Four estimates tested against bounds for the four-state quantum Potts model on a triangle with a tail

The bonds ⟨ij⟩ are 1–2, 1–3, 2–3, 3–4. Each site has one of four colours. A bond with equal colours has energy J, and each change of one site's colour has amplitude −h. On which side of the lowest eigenvalue E₀ do the usual estimates from three moments of a state φ fall?
  (a) J = −6 on 1–2, 3–4 and −2 elsewhere; h = 2 on sites 1, 2 and 3 elsewhere; φ is spread over all configurations
  (b) J = 4; h = 3; φ is built from a configuration of lowest energy

Bounds are rounded outwards (lower ones down, upper ones up), while estimates and Ritz values are rounded to the nearest. Percentages come from the rounded numbers as printed.

(a) No off-diagonal element is positive, so by Perron–Frobenius some ground state is nonnegative and has every symmetry. Up to the site permutation (1 2), and renaming the colours, the amplitudes (with their weights) are ψ₁ on AAAA (4), ψ₂ on AAAB (12), ψ₃ on AABA (12), ψ₄ on AABB (12), ψ₅ on AABC (24), ψ₆ on ABAA (24), ψ₇ on ABAB (24), ψ₈ on ABAC (48), ψ₉ on ABCA (48), ψ₁₀ on ABCC (24), ψ₁₁ on ABCD (24). The weight w counts the configurations that share an amplitude. H is symmetric for the squared norm Σ wψ², and ⟨H⟩ = Σ wψ(Hψ)/Σ wψ². On the amplitudes, H acts as
  (Hψ)₁ = −16ψ₁ − 9ψ₂ − 9ψ₃ − 12ψ₆
  (Hψ)₂ = −3ψ₁ − 16ψ₂ − 3ψ₄ − 6ψ₅ − 4ψ₇ − 8ψ₈
  (Hψ)₃ = −3ψ₁ − 12ψ₃ − 3ψ₄ − 6ψ₅ − 4ψ₇ − 8ψ₉
  (Hψ)₄ = −3ψ₂ − 3ψ₃ − 12ψ₄ − 12ψ₅ − 4ψ₆ − 8ψ₁₀
  (Hψ)₅ = −3ψ₂ − 3ψ₃ − 6ψ₄ − 12ψ₅ − 4ψ₈ − 4ψ₉ − 4ψ₁₁
  (Hψ)₆ = −2ψ₁ − 2ψ₄ − 12ψ₆ − 6ψ₇ − 6ψ₈ − 6ψ₉ − 4ψ₁₀
  (Hψ)₇ = −2ψ₂ − 2ψ₃ − 6ψ₆ − 2ψ₇ − 10ψ₈ − 10ψ₉
  (Hψ)₈ = −2ψ₂ − 2ψ₅ − 3ψ₆ − 5ψ₇ − 10ψ₈ − 2ψ₉ − 3ψ₁₀ − 5ψ₁₁
  (Hψ)₉ = −2ψ₃ − 2ψ₅ − 3ψ₆ − 5ψ₇ − 2ψ₈ − 8ψ₉ − 3ψ₁₀ − 5ψ₁₁
  (Hψ)₁₀ = −4ψ₄ − 4ψ₆ − 6ψ₈ − 6ψ₉ − 10ψ₁₀ − 6ψ₁₁
  (Hψ)₁₁ = −4ψ₅ − 10ψ₈ − 10ψ₉ − 6ψ₁₀

φ = (1, 1, 1, 1, 1, 1, 1, 1, 1, 1, 1) has Hφ = (−46, −40, −36, −42, −36, −38, −32, −32, −30, −36, −30) and H²φ = (1876, 1504, 1280, 1604, 1280, 1340, 1064, 1064, 980, 1232, 980). Its means of H, H² and H³ are −8704/256, 299776/256, −10389184/256, so its energy is η = −34, with variance σ² = 15 and third central moment κ = 1005/4. In the span of φ and Hφ, the Ritz values are η + y ± √(y² + σ²) with y = κ/(2σ²), here −205/8 ± √(4489/64 + 15) ≈ −34.852, −16.398, and φ's squared overlap with the lower state is p = [1 + y/√(y² + σ²)]/2 ≈ 0.954.

For any positive ψ, the lowest level is a weighted average of the entry-by-entry ratios Hψ/ψ, as the overlap of ψ with that nonnegative ground state shows. So the least ratio is a lower bound (Barta), while ⟨H⟩ is an upper bound. ψ = (60, 45, 36, 46, 36, 35, 27, 27, 24, 31, 24) gives Hψ = (−2109, −1578, −1266, −1615, −1251, −1224, −936, −933, −843, −1084, −840), with ratios of about −35.15, −35.07, −35.17, −35.11, −34.75, −34.97, −34.67, −34.56, −35.125, −34.97, −35. The least gives E₀ ≥ −211/6 ≥ −35.1667, and ⟨H⟩ = (−506160 − 852120 − 546912 − 891480 − 1080864 − 1028160 − 606528 − 1209168 − 971136 − 806496 − 483840)/(14400 + 24300 + 15552 + 25392 + 31104 + 29400 + 17496 + 34992 + 27648 + 23064 + 13824) ≤ −34.9294.

Hence −35.1667 ≤ E₀ ≤ −34.9294, a gap of 1.3% of the trial energy's depth below the best unsymmetrized configuration (at −16). Numerically (uncertified) E₀ ≈ −34.9313, so the lower bound has over 99% of the slack.

Set against that enclosure, the estimates from φ (with the Ritz values and p unrounded) are
  Weinstein, η − σ: −37.873, below E₀
  Temple, η − σ²/(β − η) with the upper Ritz value for β: −34.852, above E₀
  Davidson, which multiplies the lower Ritz value's gain on η by 2 − p: −34.892, above E₀
  connected moments, η − σ⁴/κ: −34.896, above E₀
Temple's formula has returned the lower Ritz value, an upper bound: it needs a β that is at most the second level.

(b) Now
  (Hψ)₁ = 16ψ₁ − 9ψ₂ − 9ψ₃ − 18ψ₆
  (Hψ)₂ = −3ψ₁ + 6ψ₂ − 3ψ₄ − 6ψ₅ − 6ψ₇ − 12ψ₈
  (Hψ)₃ = −3ψ₁ − 2ψ₃ − 3ψ₄ − 6ψ₅ − 6ψ₇ − 12ψ₉
  (Hψ)₄ = −3ψ₂ − 3ψ₃ + 8ψ₄ − 12ψ₅ − 6ψ₆ − 12ψ₁₀
  (Hψ)₅ = −3ψ₂ − 3ψ₃ − 6ψ₄ − 2ψ₅ − 6ψ₈ − 6ψ₉ − 6ψ₁₁
  (Hψ)₆ = −3ψ₁ − 3ψ₄ + 2ψ₆ − 6ψ₇ − 6ψ₈ − 6ψ₉ − 6ψ₁₀
  (Hψ)₇ = −3ψ₂ − 3ψ₃ − 6ψ₆ + 4ψ₇ − 12ψ₈ − 12ψ₉
  (Hψ)₈ = −3ψ₂ − 3ψ₅ − 3ψ₆ − 6ψ₇ − 5ψ₈ − 3ψ₉ − 3ψ₁₀ − 6ψ₁₁
  (Hψ)₉ = −3ψ₃ − 3ψ₅ − 3ψ₆ − 6ψ₇ − 3ψ₈ − 9ψ₉ − 3ψ₁₀ − 6ψ₁₁
  (Hψ)₁₀ = −6ψ₄ − 6ψ₆ − 6ψ₈ − 6ψ₉ − 2ψ₁₀ − 6ψ₁₁
  (Hψ)₁₁ = −6ψ₅ − 12ψ₈ − 12ψ₉ − 6ψ₁₀

φ = (0, 0, 0, 0, 0, 0, 0, 0, 1, 0, 0) has Hφ = (0, 0, −12, 0, −6, −6, −12, −3, −9, −6, −12) and H²φ = (216, 144, 240, 216, 192, 168, 168, 240, 324, 192, 216). Its means of H, H² and H³ are −432/48, 15552/48, −399168/48, so η = −9, with σ² = 243 and κ = −1026. The Ritz values are −100/9 ± √(361/81 + 243) ≈ −26.842, 4.620, and p ≈ 0.433.

ψ = (33, 38, 52, 44, 51, 44, 51, 51, 60, 51, 60) gives Hψ = (−1074, −1227, −1667, −1406, −1662, −1421, −1662, −1653, −1953, −1656, −1944), with ratios of about −32.55, −32.29, −32.06, −31.95, −32.59, −32.30, −32.59, −32.41, −32.55, −32.47, −32.4. The least gives E₀ ≥ −554/17 ≥ −32.5883, and ⟨H⟩ = (−141768 − 559512 − 1040208 − 742368 − 2034288 − 1500576 − 2034288 − 4046544 − 5624640 − 2026944 − 2799360)/(4356 + 17328 + 32448 + 23232 + 62424 + 46464 + 62424 + 124848 + 172800 + 62424 + 86400) ≤ −32.4398.

Hence −32.5883 ≤ E₀ ≤ −32.4398, a gap of 0.46% of the trial energy's depth below the best unsymmetrized configuration (at 0). Numerically E₀ ≈ −32.4405, so the lower bound has over 99% of the slack.

Set against that enclosure, the estimates from φ (with the Ritz values and p unrounded) are
  Weinstein: −24.588, above E₀
  Temple: −26.842, above E₀
  Davidson: −36.960, below E₀
  connected moments: 48.553, above E₀
Weinstein's interval η ± σ always holds some level, but here not the lowest.